Which excitation classes a density-matrix bound needs: 1H-1,2,4-triazole (C₂H₃N₃) with C2–H2 at 2.1 Å, (8e, 8o)

The model geometry is planar Cs, with these bond lengths in Å: C1–N1 1.35; C1–N3 1.31; C2–N1 1.31; C2–N2 1.35; N2–N3 1.34; C1–H1 1.07; C2–H2 1.07; N2–H3 1.01. Angles: N3–C1–N1 114°, C2–N1–C1 104°, H1–C1–N1 123°, H2–C2–N1 126°, H3–N2–N3 121°. From there C2–H2 is set to 2.1 Å, the pieces moving rigidly. H is the Coulomb Hamiltonian of 8 electrons in the 8 natural orbitals of a ¹A′ CASSCF/6-31G solution, with 14 inner orbitals (13 a′, 1 a″) kept full. This finite model is defined by its integrals in double precision, and its lower bounds say nothing about the continuum.

Orbitals (Cs labels; main atomic weights):
1 (a′): σ(N2–N3); N3 2p 44%, N2 2p 41%
2 (a″): π(C1–N1); N1 2p 43%, C1 2p 39%
3 (a″): π(C2–N1, C1–N3); N3 2p 45%, C2 2p 26%
4 (a′): σ(C2–H2); H2 1s 47%, C2 2p 35%
5 (a′): σ*(C2–H2); H2 1s 53%, C2 2p 29%
6 (a″): π*(C–N, N–N); N3 2p 34%, C2 2p 26%, C1 2p 20%
7 (a″): π*(C1–N1, C2–N1); N1 2p 39%, C1 2p 29%, C2 2p 23%
8 (a′): σ*(N2–N3); N3 2p 42%, N2 2p 31%

The determinant Φ with occupations |22220000⟩ lies at −240.4644 hartree. E is H's lowest singlet eigenvalue, in millihartree (mEh) from there, and −E will be called the correlation energy. If operators are sorted by whether each index is filled or empty in Φ, which classes tighten the lower bound?

Energy bounds are rounded outwards (lower ones down, upper ones up). The gaps and percentages that follow come from the printed numbers.

⟨H⟩ is linear in the one- and two-electron density matrices (the moments), so its minimum under conditions that every state obeys is a lower bound, here certified in interval arithmetic. The minimizing moments are called the optimum. With annihilators a, occupations n = a†a and their total N, ⟨B†B⟩ ≥ 0 for any linear combination B of monomials aa (D), a†a† (Q) or a†a (G). For aaa (T1) or a†aa (T2), the three-electron terms cancel in ⟨B†B + BB†⟩ ≥ 0. The moments are spin-invariant, and obey the sum rules ⟨X(N − 8)⟩ = ⟨XS_z⟩ = 0 for X = 1 or a†a.

Full CI (900 ¹A′ functions) gives a state Ψ with the leading weights |22220000⟩ 0.790, |22202000⟩ 0.120, |22020200⟩ 0.019, |21120110⟩ 0.018, |20220020⟩ 0.010, |02220002⟩ 0.0064 and occupations 1.978, 1.941, 1.906, 1.729, 0.272, 0.087, 0.067, 0.022. Ψ proves E ≤ −160.346 and is numerically exact, so a lower bound's gap to that is its own slack. DQG gives E ≥ −176.45 in 0.3 s, a gap of 16.104 mEh, or 10% of the correlation energy.

Write o for an annihilator on the filled orbitals 1, 2, 3 and 4, and v for one on the empty 5, 6, 7 and 8. The column Φ has ⟨B†B⟩, or ⟨B†B + BB†⟩, in Φ for a monomial B on distinct spin orbitals. Moments are uncertified. Barring one class of monomials from the B of DQG gives:
class | monomials | Φ | E ≥ without it | factor on the gap
oo (D) | C(8,2) = 28 | 1 | −181.3 | ×1.30
ov (D) | 8×8 = 64 | 0 | −179.97 | ×1.22
vv (D) | C(8,2) = 28 | 0 | −181.5 | ×1.31
o†o† (Q) | C(8,2) = 28 | 0 | −179.43 | ×1.19
o†v† (Q) | 8×8 = 64 | 0 | −178.37 | ×1.12
v†v† (Q) | C(8,2) = 28 | 1 | −179.29 | ×1.18
o†o (G) | 8×8 = 64 | 0 | −591 | ×26.7
o†v (G) | 8×8 = 64 | 0 | −479 | ×19.8
v†o (G) | 8×8 = 64 | 1 | −418 | ×16.0
v†v (G) | 8×8 = 64 | 0 | −641 | ×29.8

Without vv, the optimum violates D, for example on orbitals 4 [σ(C2–H2)], 5 [σ*(C2–H2)] and 6 [π*(C–N, N–N)]. Take B₁ = a₄↓a₄↑, B₂ = a₅↓a₅↑ and B₃ = a₆↓a₆↑.
rounded mean of | Ψ | optimum
B₁†B₁ = n₄↑n₄↓ | 0.860 | 0.861
B₂†B₂ = n₅↑n₅↓ | 0.131 | 0.129
B₃†B₃ = n₆↑n₆↓ | 0.027 | 0.023
B₁†B₂ = a†₄↑a†₄↓a₅↓a₅↑ | −0.335 | −0.335
B₁†B₃ = a†₄↑a†₄↓a₆↓a₆↑ | −0.005 | −0.022
B₂†B₃ = a†₅↑a†₅↓a₆↓a₆↑ | 0.002 | −0.011
For B = B₁ + 3B₂ + 2B₃, the last column gives ⟨B†B⟩ = 0.861 + 9×0.129 + 4×0.023 − 6×0.335 − 4×0.022 − 12×0.011 = −0.116, against 0.141 in Ψ.

Without o†o†, the optimum violates Q, for example on orbitals 1 [σ(N2–N3)], 4 [σ(C2–H2)] and 5 [σ*(C2–H2)]. Take B₁ = a†₁↑a†₁↓ and B₂ = a†₄↑a†₅↓.
rounded mean of | Ψ | optimum
B₁†B₁ = (1−n₁↑)(1−n₁↓) = 1 − n₁↑ − n₁↓ + n₁↑n₁↓ | 0.008 | 0.010
B₂†B₂ = (1−n₄↑)(1−n₅↓) = 1 − n₄↑ − n₅↓ + n₄↑n₅↓ | 0.002 | 0.001
B₁†B₂ = a₁↓a₁↑a†₄↑a†₅↓ = a†₄↑a†₅↓a₁↓a₁↑ | 0.000 | 0.014
In the last column the cross term's size exceeds the Cauchy–Schwarz limit √(0.010×0.001) = 0.003. For B = B₁ − B₂, ⟨B†B⟩ = 0.010 + 0.001 − 2×0.014 = −0.017, against 0.010 in Ψ.

Without v†v, the optimum violates G, for example on orbitals 4 [σ(C2–H2)], 5 [σ*(C2–H2)] and 8 [σ*(N2–N3)]. Take B₁ = a†₄↑a₈↓ and B₂ = a†₅↑a₈↓.
rounded mean of | Ψ | optimum
B₁†B₁ = (1−n₄↑)n₈↓ = n₈↓ − n₄↑n₈↓ | 0.002 | 0.011
B₂†B₂ = (1−n₅↑)n₈↓ = n₈↓ − n₅↑n₈↓ | 0.009 | −0.013
B₁†B₂ = −n₈↓a†₅↑a₄↑ | 0.000 | −0.199
The last column's −0.013 for B₂ is already impossible, and the cross term makes it worse. For B = B₁ + B₂, ⟨B†B⟩ = 0.011 − 0.013 − 2×0.199 = −0.400, against 0.011 in Ψ.

Now add one three-index class to DQG. An eigenvalue is the least value of a condition's mean square over B with coefficients of norm 1, here at the DQG optimum (– if above −10⁻⁵).
class | monomials | Φ | eigenvalue | E ≥ | gap closed
ooo (T1) | C(8,3) = 56 | 1 | – | −176.45 | 0%
oov (T1) | C(8,2)×8 = 224 | 0 | −0.012 | −171.80 | 29%
ovv (T1) | 8×C(8,2) = 224 | 0 | −0.013 | −172.07 | 27%
vvv (T1) | C(8,3) = 56 | 1 | – | −176.45 | 0%
o†oo (T2) | 8×C(8,2) = 224 | 0 | −0.0036 | −176.24 | 1.3%
o†ov (T2) | 8×8×8 = 512 | 0 | −0.015 | −173.22 | 20%
o†vv (T2) | 8×C(8,2) = 224 | 1 | – | −176.45 | 0%
v†oo (T2) | 8×C(8,2) = 224 | 1 | – | −176.45 | 0%
v†ov (T2) | 8×8×8 = 512 | 0 | −0.015 | −171.01 | 34%
v†vv (T2) | 8×C(8,2) = 224 | 0 | −0.0045 | −176.26 | 1.2%

Within v†ov, the DQG optimum violates T2, for example on orbitals 2 [π(C1–N1)], 3 [π(C2–N1, C1–N3)], 6 [π*(C–N, N–N)] and 7 [π*(C1–N1, C2–N1)]. Take B₁ = a†₆↓a₇↑a₃↑ and B₂ = a†₇↓a₇↑a₂↑ (braces are anticommutators).
rounded mean of | Ψ | DQG
{B₁†, B₁} = n₃↑(1−n₆↓)n₇↑ + (1−n₃↑)n₆↓(1−n₇↑) = n₆↓ − n₃↑n₆↓ + n₃↑n₇↑ − n₆↓n₇↑ | 0.039 | 0.031
{B₂†, B₂} = n₂↑n₇↑(1−n₇↓) + (1−n₂↑)(1−n₇↑)n₇↓ | 0.016 | 0.008
{B₁†, B₂} = −[n₇↑ + (1−n₇↑)]a†₃↑a†₇↓a₆↓a₂↑ = −a†₃↑a†₇↓a₆↓a₂↑ | −0.023 | −0.022
In the last column the cross term's size exceeds the Cauchy–Schwarz limit √(0.031×0.008) = 0.016. For B = B₁ + 2B₂, ⟨B†B + BB†⟩ = 0.031 + 4×0.008 − 4×0.022 = −0.025, against 0.011 in Ψ. Alone, this 2×2 block gives E ≥ −175.95, closing 3.1% of the gap.

Two classes in the same B also bring their cross terms. The best six of the 21 pairs within T1 or T2:
pair | their separate shares | E ≥ | gap closed
oov with ovv | 29% and 27% | −167.80 | 54%
o†ov with v†ov | 20% and 34% | −167.93 | 53%
o†vv with v†ov | 0% and 34% | −169.40 | 44%
o†oo with v†ov | 1.3% and 34% | −169.43 | 44%
o†ov with v†vv | 20% and 1.2% | −169.46 | 43%
oov with vvv | 29% and 0% | −170.17 | 39%

Across oov and ovv, the DQG optimum violates T1, for example on orbitals 1 [σ(N2–N3)], 4 [σ(C2–H2)], 5 [σ*(C2–H2)], 6 [π*(C–N, N–N)] and 7 [π*(C1–N1, C2–N1)]. Take B₁ = a₆↑a₄↑a₁↓ and B₂ = a₇↑a₅↓a₄↑.
rounded mean of | Ψ | DQG
{B₁†, B₁} = n₁↓n₄↑n₆↑ + (1−n₁↓)(1−n₄↑)(1−n₆↑) = 1 − n₁↓ − n₄↑ − n₆↑ + n₁↓n₄↑ + n₁↓n₆↑ + n₄↑n₆↑ | 0.03551 | 0.02855
{B₂†, B₂} = n₄↑n₅↓n₇↑ + (1−n₄↑)(1−n₅↓)(1−n₇↑) | 0.00265 | 0.00041
{B₁†, B₂} = −[n₄↑ + (1−n₄↑)]a†₁↓a†₆↑a₇↑a₅↓ = −a†₁↓a†₆↑a₇↑a₅↓ | −0.00019 | −0.00431
In the last column the cross term's size exceeds the Cauchy–Schwarz limit √(0.02855×0.00041) = 0.00342. For B = B₁ + 5B₂, ⟨B†B + BB†⟩ = 0.02855 + 25×0.00041 − 10×0.00431 = −0.00430, against 0.09986 in Ψ. Alone, this 2×2 block gains next to nothing.

Across o†ov and v†ov, the DQG optimum violates T2, for example on orbitals 1 [σ(N2–N3)], 6 [π*(C–N, N–N)] and 8 [σ*(N2–N3)]. Take B₁ = a†₆↑a₈↑a₁↑ and B₂ = a†₁↓a₆↓a₁↑.
rounded mean of | Ψ | DQG
{B₁†, B₁} = n₁↑(1−n₆↑)n₈↑ + (1−n₁↑)n₆↑(1−n₈↑) = n₆↑ − n₁↑n₆↑ + n₁↑n₈↑ − n₆↑n₈↑ | 0.0008 | 0.0010
{B₂†, B₂} = n₁↑(1−n₁↓)n₆↓ + (1−n₁↑)n₁↓(1−n₆↓) | 0.0022 | 0.0000
{B₁†, B₂} = −[n₁↑ + (1−n₁↑)]a†₁↓a†₈↑a₆↓a₆↑ = −a†₁↓a†₈↑a₆↓a₆↑ | 0.0000 | 0.0011
In the last column B₂ has a mean square of about zero, which by Cauchy–Schwarz leaves no room for such a cross term. For B = B₁ − B₂, ⟨B†B + BB†⟩ = 0.0010 + 0.0000 − 2×0.0011 = −0.0012, against 0.0030 in Ψ. Alone, this 2×2 block gains next to nothing.

From the best pair, classes are added according to the eigenvalue that they expose at the last optimum.
added | eigenvalue | spin-adapted operators | E ≥ | gap over −E | DQG gap closed | seconds
oov, ovv | −0.014 | 176 | −167.80 | 4.6% | 54% | 0.9
ooo | −0.0072 | 200 | −165.68 | 3.3% | 67% | 1.1
vvv | −0.0015 | 224 | −164.92 | 2.9% | 72% | 1.1
v†ov | −0.00084 | 416 | −164.82 | 2.8% | 72% | 1.6
o†oo | −0.0014 | 504 | −164.41 | 2.5% | 75% | 1.2
o†vv | −0.0019 | 592 | −163.62 | 2.0% | 80% | 1.5
o†ov | −0.0014 | 784 | −162.94 | 1.6% | 84% | 4.1
v†vv | −0.00068 | 872 | −161.895 | 0.97% | 90% | 4.2
v†oo | −0.00047 | 960 | −160.968 | 0.39% | 96% | 5.5

With 18% of the operators, oov and ovv bring 56% of what all of T1 and T2 bring.